The 5fσ level of BHe⁶⁺ at R = 10 bohr

An electron in ℝ³ has H = −½Δ − 5/r_A − 2/r_B in atomic units, with A and B fixed 10 apart. In ξ = (r_A+r_B)/10 and η = (r_B−r_A)/10, 5fσ has axial angular momentum m = 0, one node in ξ and 3 nodes in η. We enclose the 5fσ eigenvalue E.

Bounds are rounded outwards (lower ones down, upper ones up). Gaps and percentages come from the printed numbers, unless stated otherwise.

At R = 0 the level is the 5f state of charge 7, at −49/50. 2sσ, 3pσ, 4dσ and 5fσ never cross, so at large R they end at −25/8 (n = 2 on A), −25/18 (n = 3 on A), −25/32 (n = 4 on A) and −1/2 (n = 2 on B) (in a tie B's state is lower, as it feels the larger neighbour), 5fσ with parabolic numbers n₁ = 1, n₂ = 0.

With E = −(1/50)p², 2r_Ar_B(H−E) splits into
X = −∂(ξ²−1)∂ + p²(ξ²−1) − 70ξ on ξ > 1 and Y = −∂(1−η²)∂ + p²(1−η²) − 30η on |η| < 1.
Let α be X's second eigenvalue, and β Y's fourth. Both grow with p, and they cancel at the p of 5fσ. So any p and λ with α ≥ λ ≥ −β prove E ≥ −(1/50)p², and the reverse inequalities prove the reverse.

For a lower bound take p = 6.9 and λ = −40, and put ν = 70/2p = 350/69 and x = 13.8(ξ−1). Expand in Laguerre functions, f = e^(−x/2) Σ cₖLₖ(x). X is the diagonal 27.6(k+1/2) − ν(ν−1) − 70, plus D†D with D = x d/dx + x/2 − 281/69. D†D is a sum of squares that link neighbouring k. Dropping the squares that reach k ≥ 3 can only lower X + 40. It leaves a diagonal tail ≥ 45.9 and this form, exact in the proof and rounded here:
−36.86c₀² − 9.257c₁² + 18.34c₂² + (4.072c₀ + c₁)² + (3.072c₁ + 2c₂)².
Gaussian elimination, here and below on the exact form, gives the pivots −20.3 (c₀), 2.00 (c₁), 3.47 (c₂). Each negative one counts an eigenvalue under λ, and with one negative pivot, α ≥ −40.

On series Σ (2l+1)uₗPₗ(η) of Legendre polynomials, Y − 40 has the form Σ [(2l+1)(l²+l−70)uₗ² + 30(l+1)(uₗ−uₗ₊₁)² + 47.61(l+1)(l+2)(uₗ−uₗ₊₂)²/(2l+3)]. Dropping the squares that reach l ≥ 9 leaves a tail ≥ 20 and this symmetric 9×9 band matrix:
l | diagonal | to l+1 | to l+2 | pivot
0 | −8.26 | −30 | −31.74 | −8.26
1 | −56.87 | −60 | −57.13 | 52.1
2 | −56.64 | −90 | −81.62 | 6.66
3 | −33.07 | −120 | −105.8 | −225
4 | 31.46 | −150 | −129.8 | 53.8
5 | 149.6 | −180 | −153.8 | 93.7
6 | 333.6 | −210 | −177.7 | 20.4
7 | 393.8 | −240 | – | −1959
8 | 451.7 | – | – | 1035
With 3 negative pivots, β ≥ 40 and E ≥ −(1/50)(6.9)² ≥ −0.953.

For an upper bound keep every square, but set the coefficients with k ≥ 3 or l ≥ 9 to zero, which can only raise α and β. At p = 6.83, λ = −40 and ν = 3500/683, X + 40 gives
−37.48c₀² − 10.16c₁² + 17.16c₂² + (4.124c₀ + c₁)² + (3.124c₁ + 2c₂)² + (2.124c₂)²,
with pivots −20.5 (c₀), 1.44 (c₁), −1.48 (c₂), so α < −40. Y − 40 gives Σ [(2l+1)(l²+l−70)uₗ² + 30(l+1)(uₗ−uₗ₊₁)² + 46.6489(l+1)(l+2)(uₗ−uₗ₊₂)²/(2l+3)]:
l | diagonal | to l+1 | to l+2 | pivot
0 | −8.901 | −30 | −31.10 | −8.90
1 | −58.02 | −60 | −55.98 | 43.1
2 | −58.93 | −90 | −79.97 | 3.11
3 | −36.36 | −120 | −103.7 | −433
4 | 27.19 | −150 | −127.2 | −4.50
5 | 144.4 | −180 | −150.7 | 1383
6 | 327.4 | −210 | −174.2 | 200
7 | 588.3 | −240 | – | −474
8 | 939.1 | – | – | 1647
With 4 negative pivots, β < 40 and E < −0.932.

Keeping N Laguerre and L Legendre terms, and tuning p, gives these bounds on E. The spreads are the distances between the two bounds on α, and on β, at the true p.
N | L | α spread | β spread | lower | upper | gap/(−E) | time
0 | 0 | – | – | −4.61 | none | – | 5 ms
3 | 5 | 0.3 | 40 | −1.68 | −0.78 | 96% | 8 ms
3 | 7 | 0.3 | 9 | −1.07 | −0.91 | 17% | 7 ms
3 | 9 | 0.3 | 0.01 | −0.9447 | −0.9378 | 0.73% | 7 ms
4 | 9 | 0.0009 | 0.01 | −0.93911 | −0.93878 | 0.035% | 7 ms
4 | 11 | 0.0009 | 0.001 | −0.938924 | −0.938876 | 0.0051% | 8 ms
5 | 13 | 2×10⁻⁸ | 2×10⁻⁵ | −0.93888408 | −0.93888353 | 5.9×10⁻⁵% | 9 ms
5 | 15 | 2×10⁻⁸ | 2×10⁻⁷ | −0.9388835963 | −0.9388835906 | 6.1×10⁻⁷% | 9 ms
The first row, with no squares, solves 6p + 35/p − 1225/p² = 88. With long cuts but one whole group of squares omitted, the bound is −1.95 without p²(1−η²) (108% too low), −1.74 without 30(1−η) (85% too low) and −1.14 without D†D (21% too low).

Uncertified, the eigenfunctions of X and Y for 5fσ have ⟨ξ⟩ = 1.264, ⟨ξ²⟩ = 1.640, ⟨η⟩ = −0.889 and ⟨η²⟩ = 0.808. So ⟨1/r_A⟩ = (1/5)(1.264 − 0.889)/(1.640 − 0.808) = 0.0901, ⟨1/r_B⟩ = (1/5)(1.264 + 0.889)/(1.640 − 0.808) = 0.518. Their unrounded values give ⟨−½Δ⟩ = 0.546 and, by the virial theorem, dE/dR = 0.039.

Going through the components of 5f, cuts that reach a gap of 0.01% before rounding give:
level | ξ, η nodes | p | N | L | E
5fσ | 1, 3 | 6.9 | 4 | 11 | [−0.93893, −0.93887]
5fπ | 1, 2 | 6.0 | 5 | 12 | [−0.72009, −0.72005]
5fδ | 1, 1 | 5.9 | 4 | 11 | [−0.68630, −0.68626]
5fφ | 1, 0 | 5.8 | 4 | 9 | [−0.66483, −0.66479]
This proves 5fσ < 5fπ < 5fδ < 5fφ.